Quantum bond vibrations in a C₂₂H₁₄ skeleton with five six-membered rings

In a Su–Schrieffer–Heeger model without Coulomb terms, 22 π electrons in all, each of spin ½, move on 22 carbon atoms, bonded along 1–2–3–4–5–6–7–8–9–10–1, 4–9, 5–18–17–16–15–6, 7–14–13–12–11–8, 15–22–21–20–19–16. The one-electron matrix h has −t on each of the 26 bonds, and each t is the coordinate of its own untruncated oscillator, with the potential (t − 1)²/κ and the quantum ω. In units of an unstrained bond's hopping, κ = 0.6 and ω = 0.2. Enclose the ground energy E, counted from the free oscillators' zero-point energy.

Bounds are rounded outwards (lower ones down, upper ones up), and both terms of a bond's energy are rounded so as to lower it. The tables' gaps come from the printed numbers.

At t = 1, det(x + h) = (x − 1)(x + 1)(x² − 2)(x¹⁸ − 23x¹⁶ + 216x¹⁴ − 1078x¹² + 3120x¹⁰ − 5373x⁸ + 5445x⁶ − 3096x⁴ + 890x² − 98). The occupied Hückel levels are −2.573, −2.205, −1.971, −1.699, −1.414, −1.312, −1.225, −1.000, −0.858, −0.711, −0.532, which before rounding give −30.999. A Lewis structure that doubles 1–10, 2–3, 4–9, 5–6, 7–14, 8–11, 12–13, 15–22, 16–19, 17–18, 20–21, at t = 1.6, gives E ≤ −11·2.6 = −28.6.

At any geometry the electrons' energy is at least −tr|X|, with X = h − μ, and tr|X| ≤ tr(A + XA⁻¹X)/2 for every matrix A > 0. That is quadratic in the t's, so H lies above a set of softened harmonic oscillators. For μ = 0 and a diagonal A, each atom adds −A/2. A bond gains −ct², with c the mean of 1/A on its two atoms, and its ground energy is −c/(1 − κc) + (ω/2)(√(1 − κc) − 1).
A = 2.2, as in McClelland's bound, gives E ≥ −22·1.1 − 26(0.625 + 0.0148) = −40.8348. Better, take A = 2 on the 14 atoms with two bonds and 2.4 on the eight atoms with three bonds:
ten bonds of type 2–2: c = 1/2, 1 − κc = 7/10, energy −0.7143 − 0.0164
eight bonds of type 2–3: c = 11/24, 1 − κc = 29/40, energy −0.6322 − 0.0149
eight bonds of type 3–3: c = 5/12, 1 − κc = 3/4, energy −0.5556 − 0.0134
So E ≥ −(14·2 + 8·2.4)/2 − 10·0.7307 − 8·0.6471 − 8·0.569 = −40.6358.

From above, relaxing the bonds to t = 1 + κp, with p the bond order, moves the levels to −3.42, −2.99, −2.71, −2.33, −1.93, −1.78, −1.64, −1.39, −1.21, −0.99, −0.78, at an elastic cost of 5.686. From the unrounded levels, that determinant gives E ≤ −36.670, and mixing in states with one phonon and one electron–hole pair gives E ≤ −36.806 (40 ms). The unrounded levels' HOMO–LUMO gap goes from 1.064 to 1.564. The tables give upper minus lower bound relative to the upper bound's gain over Hückel, here 5.807. The choice A = |X|, with μ at the Fermi level, makes the inequality exact at one geometry. At the relaxed one its diagonal is 1.85, 1.85, 1.81, 2.10, 2.08, 2.04, 2.11, 2.10, 2.10, 1.81, 1.81, 1.85, 1.86, 1.81, 2.11, 2.14, 1.79, 1.82, 1.80, 1.86, 1.85, 1.80. The first two rows are worked above, and each later bound is a separate certificate with a full matrix A.
A | E ≥ | gap
a number | −40.8348 | 69%
by number of bonds | −40.6358 | 66%
|X| with every t ≈ 1.36 | −37.286 | 8.3%
|X| at the relaxed geometry | −37.219 | 7.1%
optimized (10 ms) | −37.211 | 7.0%

At the relaxed geometry the comparison potential touches the true one and is convex, so for classical nuclei that geometry is the global minimum (to 10⁻⁶ in energy). The optimized A leaves frequencies of 0.73 to 0.87 times ω. Against the determinant it loses 0.541, 1.4% of that in the potential's minimum and 98.6% in zero-point energy, while the phonon admixture gains 0.136. Uncertified:
bonds | Hückel p | relaxed t | mean t in the lower bound
1–2, 12–13 | 0.63 | 1.37 | 1.37
1–10, 2–3 | 0.69 | 1.42 | 1.42
3–4, 8–11, 9–10 | 0.60 | 1.36 | 1.35
4–5, 8–9 | 0.44 | 1.25 | 1.25
4–9 | 0.56 | 1.35 | 1.34
5–6 | 0.60 | 1.38 | 1.37
5–18 | 0.55 | 1.32 | 1.32
6–7 | 0.45 | 1.25 | 1.26
6–15 | 0.50 | 1.29 | 1.29
7–8 | 0.55 | 1.34 | 1.34
7–14 | 0.59 | 1.36 | 1.35
11–12 | 0.69 | 1.42 | 1.41
13–14 | 0.70 | 1.42 | 1.42
15–16 | 0.53 | 1.33 | 1.32
15–22 | 0.57 | 1.34 | 1.33
16–17 | 0.53 | 1.31 | 1.30
16–19 | 0.56 | 1.33 | 1.33
17–18 | 0.75 | 1.46 | 1.45
19–20 | 0.72 | 1.44 | 1.43
20–21 | 0.61 | 1.35 | 1.35
21–22 | 0.71 | 1.44 | 1.43

one change | range of relaxed t | E ≥, relaxed A | E ≥, optimized A | E ≤ | gap
ω = 0.03 | as above | −36.753 | −36.753 | −36.692 | 1.1%
ω = 0.3 | as above | −37.494 | −37.476 | −36.864 | 10%
ω = 0.5 | as above | −38.043 | −37.995 | −36.969 | 17%
ω = 1 | as above | −39.415 | −39.242 | −37.177 | 33%
κ = 0.1 | 1.04 to 1.07 | −32.051 | −32.051 | −31.971 | 8.2%
κ = 0.2 | 1.09 to 1.15 | −33.095 | −33.094 | −32.941 | 7.9%
κ = 0.3 | 1.13 to 1.23 | −34.133 | −34.131 | −33.909 | 7.6%
κ = 1.2 | 1.46 to 1.95 | −43.309 | −43.289 | −42.584 | 6.1%
κ = 1.5 | 1.55 to 2.21 | −46.331 | −46.305 | −45.474 | 5.7%